Lehmann's bounds on three ¹A₁ levels of He₂H₂⁴⁺ (R × 5R/4 rectangle, R = 1.5 bohr)

Two electrons move in the continuum around fixed nuclei: He(1), H(1), H(2) and He(2) go round a rectangle, whose side He(1)–H(1) is R and whose side H(1)–H(2) is 5R/4, where R = 1.5. In atomic units Ĥ = h₁ + h₂ + 1/r₁₂, with h = −∇²/2 − 2/r_He(1) − 1/r_H(1) − 1/r_H(2) − 2/r_He(2). Energies omit the nuclear repulsion, 2·2/1.5 + 1/1.875 + 4/1.875 + 2·2/2.401 ≈ 6.999. The point group is C2v, with He(1) at (0, −0.94, −0.50), H(1) at (0, −0.94, 1.00), H(2) at (0, 0.94, 1.00) and He(2) at (0, 0.94, −0.50). In the sector ¹A₁ (totally symmetric), the levels are E₀ ≤ E₁ ≤ …, with each multiplet counted once. Enclose the lowest few together.

Energy bounds are rounded outwards (lower ones and ρ down, upper ones up), and certified gaps are rounded up. Heights above E₀ and their percentages come from the printed bounds.

The states of h below −0.86 are counted by the eigenvalues above 1 of its Birman–Schwinger kernel. Expanding that in 2024 Sturmians, with a bound on the rest, shows that eigenvalue number 29 is at most 0.974, so there are only 28: 12×a₁ + 7×b₂ + 6×b₁ + 3×a₂. Gaussian orbitals |i⟩ approximate those, and 5×a₁ + 4×b₂ + a₂ + b₁ more allow for correlation. Bounds on their residuals prove h ≥ Σ eᵢ|i⟩⟨i| − 0.86(1 − P), where P projects on all 39. These are the main ones used below, with their radius about the centre of charge, their mean inverse distance from each kind of centre (which shows where they sit) and their e:

orbital | √⟨r²⟩ | ⟨1/r_He(1)⟩ | ⟨1/r_H(1)⟩ | e
1a₁ | 1.18 | 1.23 | 0.61 | −4.427
1b₂ | 1.33 | 1.33 | 0.58 | −3.908
2a₁ | 1.54 | 0.67 | 0.91 | −2.977
2b₂ | 1.8 | 0.63 | 0.92 | −2.356
3a₁ | 1.9 | 0.70 | 0.54 | −2.099
4a₁ | 2.3 | 0.59 | 0.42 | −1.972
5a₁ | 2.3 | 0.49 | 0.49 | −1.668

Without repulsion a configuration has its bare energy, the sum of its e. A state with an electron outside P is only known to lie above −4.427 − 0.86 = −5.287, a ceiling on every bound from these orbitals. Bazley's projection restores part of the repulsion: by Cauchy–Schwarz, 1/r₁₂ is at least the operator that is (Q r₁₂ Q)⁻¹ on a set Q of configurations and 0 elsewhere, so that replacement lowers every level.

Alone in Q, a configuration is lifted by 1/⟨r₁₂⟩, which is less than its true ⟨1/r₁₂⟩, while the others stay at their bare energies. The lowest few are:

sector | configuration | bare | ⟨r₁₂⟩ | bare + 1/⟨r₁₂⟩ | ⟨1/r₁₂⟩
¹A₁ | (1a₁)² | −4.427 − 4.427 = −8.854 | 1.448 | −8.16 | 0.931
¹A₁ | (1b₂)² | −3.908 − 3.908 = −7.816 | 1.607 | −7.19 | 0.931
¹A₁ | 1a₁ 2a₁ | −4.427 − 2.977 = −7.404 | 1.764 | −6.84 | 0.739
¹A₁ | 1a₁ 3a₁ | −4.427 − 2.099 = −6.526 | 1.984 | −6.02 | 0.735
¹A₁ | 1a₁ 4a₁ | −4.427 − 1.972 = −6.399 | 2.261 | −5.96 | 0.588
¹A₁ | 1b₂ 2b₂ | −3.908 − 2.356 = −6.264 | 2.097 | −5.79 | 0.653
¹A₁ | 1a₁ 5a₁ | −4.427 − 1.668 = −6.095 | 2.478 | −5.69 | 0.501

That projection supplies a ρ ≤ Eₙ. Take the lowest n Ritz functions ψ of K correlated Gaussians, with upper bounds λ and residuals r = (Ĥ − λ)ψ. If their matrix of (Ĥ − x)(Ĥ − ρ) has k negative eigenvalues, then at least k levels lie between x and ρ, so Eₙ₋ₖ > x. That is Lehmann's bound. Even with half its kinetic energy, h is certified to stay above −7. So with T the electrons' kinetic energy and any s > 0, Ĥ + c ≥ (T + s)/2 for c = 14 + s/2. Dividing the product by Ĥ + c gives a weighted bound, in which (ρ + c)μ takes the place of ‖r‖² when x is near λ, for a certified μ ≥ 2⟨r|(T + s)⁻¹|r⟩. For comparison, "one by one" estimates the gap from applying that to single functions from the top down, each taking as its ρ the better of the result for the level above and Bazley's bound on it.

¹A₁ has 17·18/2 (a₁⊗a₁) + 11·12/2 (b₂⊗b₂) + 7·8/2 (b₁⊗b₁) + 4·5/2 (a₂⊗a₂) = 257 configurations. With Q made from the lowest orbitals:

orbitals | size of Q | E₀ ≥ | E₁ ≥ | E₂ ≥ | E₃ ≥
1 | 1 | −8.164 | −7.816 | −7.404 | −6.526
2 | 2 | −8.141 | −7.404 | −7.083 | −6.526
3 | 4 | −8.135 | −7.089 | −6.810 | −6.526
4 | 5 | −8.132 | −7.088 | −6.810 | −6.526
6 | 10 | −8.121 | −7.067 | −6.789 | −6.399
9 | 20 | −8.114 | −7.059 | −6.783 | −5.994
13 | 34 | −8.110 | −7.048 | −6.770 | −5.984
28 | 133 | −8.105 | −7.035 | −6.761 | −5.963
33 | 192 | −8.095 | −7.015 | −6.754 | −5.942
39 | 257 | −8.086 | −6.993 | −6.732 | −5.935

Take n = 3, ρ = −5.935, s = 5 and c = 16.5. In brackets is each Ritz value's gap to its weighted lower bound, with both rounded outwards:

K | λ₀ | λ₁ | λ₂ | seconds
12 | −8.030 (0.283) | −6.896 (0.827) | −6.640 (1.076) | 0.6
24 | −8.055 (0.083) | −6.933 (0.319) | −6.675 (0.429) | 1.2
48 | −8.061 (0.019) | −6.946 (0.060) | −6.690 (0.100) | 2.7
96 | −8.0628 (0.0034) | −6.949 (0.011) | −6.694 (0.018) | 8.7
192 | −8.06310 (0.00051) | −6.9494 (0.0015) | −6.6947 (0.0026) | 32
384 | −8.063141 (0.000059) | −6.94945 (0.00023) | −6.69484 (0.00035) | 130

At K = 384, the certified gaps compare with the estimates from the matrix's diagonal alone:

level | ‖r‖²/(ρ − λ) | unweighted gap | μ(ρ + c)/(ρ − λ) | weighted gap | one by one
E₀ | 0.143/2.128141 ≈ 0.067 | 0.068 | 1.16×10⁻⁵·10.565/2.128141 ≈ 5.8×10⁻⁵ | 0.000059 | 0.00010
E₁ | 0.174/1.01445 ≈ 0.17 | 0.18 | 2.05×10⁻⁵·10.565/1.01445 ≈ 0.00021 | 0.00023 | 0.00079
E₂ | 0.158/0.75984 ≈ 0.21 | 0.21 | 2.44×10⁻⁵·10.565/0.75984 ≈ 0.00034 | 0.00035 | 0.00034

level | leading configurations (uncertified) | best enclosure | height above E₀
E₀ | (1a₁)² 91%, (1b₂)² 7% | [−8.063200, −8.063141] | —
E₁ | (1b₂)² 72%, 1a₁ 2a₁ 19% | [−6.94968, −6.94945] | [1.113461, 1.113750] (±0.013%)
E₂ | 1a₁ 2a₁ 75%, (1b₂)² 15% | [−6.69519, −6.69484] | [1.367951, 1.368360] (±0.015%)